Grand potential of free fermions on the dice lattice with two types of bond at T = 1/2

The infinite dice lattice has sites A, B and C in each cell (r₁,r₂). With a bare letter meaning cell 0, the bonds of type 1 are the translates of A–B, A–B(−1,0), B–C and B–C(−1,0); those of type 2 are the translates of A–B(0,−1) and B–C(0,−1). Spinless fermions hop with the one-particle matrix h, whose elements are −2 on type 1 and −1 on type 2, at zero chemical potential. With Boltzmann's constant 1, bound W = −T ln 2 − Ω, where Ω is the grand potential per site.

Bounds are rounded outwards (lower ones down, upper ones up), and the gaps between them come from the printed numbers.

Over h's eigenvalues ε, Ω = ⟨ε⟩/2 − T⟨ln 2cosh(ε/2T)⟩. So W is the mean of g(x) = (1/2) ln cosh(√x) over the spectrum of x = h². As a sum of T ln(1 + x/ν²) over Matsubara frequencies ν, g has derivatives of alternating sign. The absolute entries of h map the site weights (2, 3, 2) to (15, 20, 15), at most 15/2 times as much, so x ≤ 225/4.

Summing the squares in a row of hᵏ gives the diagonal of h²ᵏ.
At A and C, h²: 2×2² + 1² = 9; h⁴: 9² + 8² + 6×4² + 4×2² + 1² = 258; h⁶: 2×56² + 34² + 5×16² + 2×8² + 2×4² = 8868; h⁸: 258² + 240² + 2×160² + 2×156² + 2×152² + 4×104² + 50² + 4×48² + 8×32² + 2×24² + 4×16² + 4×8² + 2×4² = 335880.
At B, h²: 4×2² + 2×1² = 18; h⁴: 18² + 2×8² + 4×4² = 516; h⁶: 4×56² + 2×34² + 10×16² + 4×8² + 4×4² = 17736; h⁸: 516² + 2×320² + 4×208² + 6×64² + 2×32² + 4×16² = 671760.

For k = 0, 1, …, the moments mₖ = ⟨xᵏ⟩ begin 1, 12, 344, 11824, 447840, 18002112, 752653696, 32344941312. The means of (225/4 − x)xᵏ begin 177/4, 331, 7526, 217260, 7188888, 259965104.

A Gauss, Radau or Lobatto rule replaces the spectrum by a few weighted nodes with the same moments up to order K, fixing none, one or both ends of x's range as nodes. The others are the roots of a polynomial that is orthogonal under the weight which vanishes at those ends. The rule integrates a Hermite interpolant of g, whose remainder has one sign, so rules with a node at 0 give lower bounds and the others upper bounds.
K = 1: Lobatto gives (59/75) g(0) + (16/75) g(225/4), so W ≥ 0.726.
   Gauss gives g(12), so W ≤ 1.386.
K = 2: Radau gives (25/43) g(0) + (18/43) g(86/3), so W ≥ 0.975.
   Radau gives 0.9073 g(1324/177) + 0.09268 g(225/4) ≈ 0.9282 + 0.3154, so W ≤ 1.244.
K = 3: Lobatto gives 0.52786 g(0) + 0.43439 g(7526/331) + 0.037746 g(225/4) ≈ 0 + 0.885 + 0.128, so W ≥ 1.013.
   Gauss, from the roots of 25x² − 962x + 2944, gives 0.72785 g(3.3523) + 0.27215 g(35.128) ≈ 0.4233 + 0.7122, so W ≤ 1.136.
K = 4: Radau, from the roots of 23x² − 1276x + 13916, gives 0.46824 g(0) + 0.37314 g(14.92) + 0.15862 g(40.56) ≈ 0 + 0.591 + 0.450, so W ≥ 1.041.
   Radau, from the roots of 446929x² − 14245298x + 30544768, gives 0.6648 g(2.312) + 0.3145 g(29.56) + 0.02074 g(225/4) ≈ 0.291 + 0.746 + 0.071, so W ≤ 1.108.
K = 5: Lobatto, from the roots of 238631x² − 11631612x + 107838492, gives 0.4480 g(0) + 0.3451 g(12.45) + 0.1972 g(36.29) + 0.009746 g(225/4) ≈ 0 + 0.489 + 0.526 + 0.033, so W ≥ 1.048.
   Gauss, from the roots of 1629x³ − 105548x² + 1569508x − 1786880, gives 0.5772 g(1.240) + 0.3076 g(20.59) + 0.1152 g(42.96) ≈ 0.151 + 0.591 + 0.338, so W ≤ 1.080.

Gaps are relative to the last row's midpoint, W ≈ 1.06, and some odd K are skipped.
K | W ≥ | W ≤ | gap/W
6 | 1.054 | 1.074 | 1.9%
7 | 1.0565 | 1.0662 | 0.92%
8 | 1.0585 | 1.0643 | 0.55%
10 | 1.0596 | 1.0615 | 0.18%
12 | 1.05997 | 1.06058 | 0.058%
14 | 1.06008 | 1.06029 | 0.020%
16 | 1.060121 | 1.060189 | 0.0064%
18 | 1.060134 | 1.060158 | 0.0023%
20 | 1.0601386 | 1.0601469 | 0.00078%
These rules and 20 exact moments took 0.2 s. The high-temperature series begins 3 − 43/3 + 5912/45 − 10574/7 ≈ −1391, with growing terms. Over a range of T, K = 8 gives:
T | W ≥ | W ≤
2 | 0.602585 | 0.602586
1 | 0.86889 | 0.86911
1/2 | 1.0585 | 1.0643
1/4 | 1.163 | 1.192
1/8 | 1.216 | 1.271

The derivatives of ½√x tanh(√x/2T) and of √x alternate too. At K = 20, the first gives the energy −1.270865 ≤ ⟨H − μN⟩ ≤ −1.270788 per site, hence for the entropy s = (⟨H − μN⟩ − Ω)/T, 0.27169 ≤ s ≤ 0.27187. The second gives −1.306 ≤ Ω ≤ −1.282 at T = 0.